Building a superpotential for a power-law potential in four dimensions, one function at a time

In the continuum in four dimensions, H = −∇² + V(r) (ħ = 1, mass ½), with V(r) = r^(1/3). Bound the lowest level E with ℓ = 0 and with ℓ = 2 by factorizing H. Errors are relative to the kinetic energy.

Bounds are rounded outwards (lower ones down, upper ones up). Errors come from the printed numbers, unless stated otherwise.

For ℓ = 0 and any φ(r), let A = d/dr − 3/(2r) + φ. On reduced radial functions H = A†A + L, where L = V + φ′ + 3φ/r − φ², so E ≥ inf L (Barta), as A†A ≥ 0. If the solution of Au = 0 has a finite norm and energy, it gives the upper bound ⟨L⟩. Maximizing inf L is a convex problem. Of 28 candidate terms, each step adds the one that does best and can be rounded and proved in interval arithmetic, with near ties going to the shorter formula. A few of the others, picked by rank, are compared with it, using unrounded and uncertified optima. The tables give each step's bounds, L at a few radii, and the time to round and prove the lower bound. Errors are measured from the middle of the node count's interval.

1. Alone, r^(1/6) leaves an error of 22%. Using r/√(1 + r²) instead would make it 1.2 times as large, and using a constant instead would make it 1.5 times as large. With φ = 0.4r^(1/6), L = 19/(15r^(5/6)) + 0.84r^(1/3) ≥ 1.718, tightest at r ≈ 3.1. Here u = r^(3/2) exp(−12r^(7/6)/35).
2. Adding r e^(−0.1r) removes 93% of the error. That gain would be 98% as large with r/(100 + r²), 12% with 1/(5 + r) and under 1% with 1/r. With φ = 0.1r^(1/6) + 0.1476r e^(−0.1r), L = 19/(60r^(5/6)) + 0.99r^(1/3) + 0.5904e^(−0.1r) − 0.01476r e^(−0.1r) − 0.02952r^(7/6) e^(−0.1r) − 0.02178576r²e^(−0.2r) ≥ 1.7707, tightest at r ≈ 1.6 and 4.4. Here u = r^(3/2) exp(−3r^(7/6)/35 + 14.76e^(−0.1r) + 1.476r e^(−0.1r)).
3. Adding r e^(−0.25r²) removes 39% of the error. That gain would be 55% as large with r/√(25 + r²), 7.2% with 1/(10 + r) and under 1% with 1/r. With φ = 0.06r^(1/6) + 0.1664r e^(−0.1r) + 0.017r e^(−0.25r²), φ′ = 0.01/r^(5/6) + 0.01664(10 − r)e^(−0.1r) + 0.0085(2 − r²)e^(−0.25r²) and L ≥ 1.7723, tightest at r ≈ 2.3 and 5.1.

A validated node count gives 1.774773 < E < 1.774774, with a kinetic energy near 0.254.
step | lower | error | upper | error | L(0.8) | L(2.2) | L(3.6) | L(5.3) | L(9) | time
1 | 1.718 | 22% | 1.7825 | 3.0% | 2.305 | 1.749 | 1.723 | 1.780 | 1.950 | 9 ms
2 | 1.7707 | 1.6% | 1.77507 | 0.12% | 1.8016 | 1.7721 | 1.7718 | 1.7728 | 1.8486 | 40 ms
3 | 1.7723 | 0.97% | 1.77495 | 0.069% | 1.7756 | 1.7725 | 1.7742 | 1.7725 | 1.8367 | 70 ms

Refitting without one term multiplies the final unrounded error by 23 (r^(1/6)), 11 (r e^(−0.1r)) and 1.7 (r e^(−0.25r²)). At step 3 the dual optimum (uncertified), the lowest-energy distribution that these terms can't rule out, puts probabilities 0.015, 0.466 and 0.519 at r ≈ 1.00, 2.24 and 5.19. Its ⟨r⟩ ≈ 3.75 and ⟨V⟩ ≈ 1.52 compare with the true 3.73 and 1.52.

For ℓ = 2, L = V + φ′ + 7φ/r − φ².

1. Alone, r^(1/6) leaves an error of 10%. Using r/√(4 + r²) instead would make it 1.2 times as large, and using a constant instead would make it 1.5 times as large. With φ = 0.4r^(1/6), L = 43/(15r^(5/6)) + 0.84r^(1/3) ≥ 2.169, tightest at r ≈ 6.3. Here u = r^(7/2) exp(−12r^(7/6)/35).
2. Adding r e^(−0.05r) removes 96% of the error. That gain would be 99% as large with r/(400 + r²). With φ = 0.11r^(1/6) + 0.0838r e^(−0.05r), L = 473/(600r^(5/6)) + 0.9879r^(1/3) + 0.6704e^(−0.05r) − 0.00419r e^(−0.05r) − 0.018436r^(7/6) e^(−0.05r) − 0.00702244r²e^(−0.1r) ≥ 2.2002, tightest at r ≈ 3.9 and 8.0. Here u = r^(7/2) exp(−33r^(7/6)/350 + 33.52e^(−0.05r) + 1.676r e^(−0.05r)).
3. Adding r/√(100 + r²) removes 35% of the error. That gain would be 99% as large with r e^(−0.01r²). With φ = 0.09r^(1/6) + 0.2r e^(−0.05r) − 0.9498r/√(100 + r²), φ′ = 0.015/r^(5/6) + 0.01(20 − r)e^(−0.05r) − 94.98/(100 + r²)^(3/2) and L ≥ 2.20064, tightest at r ≈ 5.1 and 8.6.

A validated node count gives 2.2014626 < E < 2.2014627, with a kinetic energy near 0.314.
step | lower | error | upper | error | L(3) | L(4.9) | L(6.8) | L(9) | L(10) | time
1 | 2.169 | 10% | 2.2063 | 1.5% | 2.359 | 2.189 | 2.172 | 2.207 | 2.230 | 8 ms
2 | 2.2002 | 0.40% | 2.201499 | 0.012% | 2.2026 | 2.2008 | 2.2007 | 2.2008 | 2.2028 | 40 ms
3 | 2.20064 | 0.26% | not found | – | 2.20787 | 2.20067 | 2.20088 | 2.20072 | 2.20152 | 70 ms

At step 3 the dual optimum (uncertified), the lowest-energy distribution that these terms can't rule out, puts probabilities 0.47 and 0.53 at r ≈ 4.8 and 8.8. Its ⟨r⟩ ≈ 6.92 and ⟨V⟩ ≈ 1.89 compare with the true 6.91 and 1.89.

These factorizations alone put the excitation energy between 0.4256 and 0.4292.